Completing the square for H₅⁴⁺ as a trigonal umbrella

Nucleus 1 (charge 1) is at (0,0,0); nuclei 2–4 (charge 1) are at height z = −0.6, 0.9 from the z axis, at azimuths 0°, 120° and 240°; nucleus 5 (charge 1) is at (0,0,1.5). They are held fixed. An electron in ℝ³, at distances r₁, …, r₅ from them, has H = −½Δ − 1/r₁ − … − 1/r₅ in atomic units. We bound its ground energy E from below by an inequality that holds point by point.

Bounds are rounded outwards (lower ones down, upper ones up). Gaps, and the percentages of them closed, come from the printed numbers.

For any real vector field F, ‖∇ψ + Fψ‖² ≥ 0 shows that E is at least the infimum of W = V + ½div F − ½|F|², V being H's potential. With unit vectors uᵢ pointing away from the nuclei, div uᵢ = 2/rᵢ. So F = u₁ + u₂ + u₃ + u₄ + u₅ cancels V exactly, but reaches |F| = 5 far away and proves only E ≥ −12.5.

The point group C₃v makes the sites within {2–4} equivalent. The distances are
site | to 1 | to 2 | to 3 | to 4 | to 5
1 | 0 | 1.08 | 1.08 | 1.08 | 1.5
2 | 1.08 | 0 | 1.56 | 1.56 | 2.28
5 | 1.5 | 2.28 | 2.28 | 2.28 | 0

Keep those cusps but let F = Σ fᵢuᵢ weaken with tᵢ = rᵢ/(rᵢ + 1.2). Then V + ½div F = Σ [(fᵢ − Zᵢ)/rᵢ + ½uᵢ·∇fᵢ], Zᵢ being the charges. Tuning the coefficients, and then searching among round ones nearby, gives
f₁ = 1 − t₁ + 2t₁(t₂+t₃+t₄),
f₂ = 1 − 2t₂ − 2.5t₂² + t₂t₁ + 0.5t₂(t₃+t₄) + t₂t₅,
f₅ = 1 − t₅ − 2.5t₅² + 0.5t₅t₁,
and the others by symmetry. Far away every t is 1, so Σ fᵢ = 6 + 3×(−0.5) + (−2) = 2.5 and W = −3.125. At some nearer points, in floating point, with W from the two rounded columns before it:
point | all tᵢ | all fᵢ | V + ½div F | ½F² | W
centroid | 0.05 0.47 0.47 0.47 0.57 | 1.09 0.03 0.03 0.03 −0.35 | −3.254 | 0.241 | −3.495
midway 1–2 | 0.31 0.31 0.51 0.51 0.61 | 1.51 0.58 0.02 0.02 −0.43 | −3.256 | 0.247 | −3.503
midway 1–5 | 0.38 0.57 0.57 0.57 0.38 | 1.94 −0.20 −0.20 −0.20 0.32 | −2.534 | 0.622 | −3.156
midway 2–3 | 0.38 0.39 0.39 0.53 0.64 | 1.63 0.41 0.41 −0.01 −0.55 | −3.072 | 0.660 | −3.732
midway 2–5 | 0.35 0.49 0.57 0.57 0.49 | 1.78 0.11 −0.17 −0.17 0.002 | −2.453 | 1.160 | −3.613
At a nucleus W stays finite, but can depend on the direction of approach: −3.49 ± 0.08 at 1, −3.24 ± 0.37 at 2 and −2.89 ± 0.24 at 5. The lowest value that a search finds is −3.888, at the distances 1.4, 0.34, 1.9, 1.9, 2.4 from the nuclei. Points prove nothing between them, so interval arithmetic covers space, up to symmetry, with about 60000 boxes, and proves W ≥ −3.89 in all of them and beyond. Hence E ≥ −3.89.

W is concave in the coefficients, so tuning them is a convex problem. The proved floors below come from unrounded coefficients, tuned with a penalty on their size and a margin far away to spare boxes; the last column is the optimum without those, on sample points and uncertified. If ten million boxes give no proof, the penalty is raised, and the table counts only the last try. Gaps are measured from the top of −3.6913 ≤ E ≤ −3.6898, which 16 Sturmian shells give in 2.3 s.
terms in fᵢ | coefficients | E ≥ | gap/(−E) | boxes | time | optimum
tᵢ | 3 | −5.54 | 50% | 2000 | 0.2 s | −5.52
up to tᵢ² | 6 | −4.45 | 21% | 50000 | 0.4 s | −4.42
up to tᵢ⁴ | 12 | −4.21 | 14% | 100000 | 0.6 s | −4.19
up to tᵢ², tᵢtⱼ | 13 | −3.767 | 2.1% | 1000000 | 4.0 s | −3.763
up to tᵢ³, tᵢtⱼ | 16 | −3.76 | 1.9% | 1000000 | 3.9 s | −3.754
up to tᵢ⁴, tᵢtⱼ, tᵢ²tⱼ, tᵢtⱼ² | 33 | −3.71 | 0.55% | 6000000 | 20 s | −3.704

From the optimum −4.42, two more powers of tᵢ close 31% of the gap, and the products tᵢtⱼ instead close 90%. Leaving out one product and its symmetric partners lowers the optimum −3.763 to −3.876 for t₁t₂ (1.08 apart), −3.826 for t₁t₅ (1.5 apart), −3.814 for t₂t₅ (2.28 apart) and −3.790 for t₂t₃ (1.56 apart).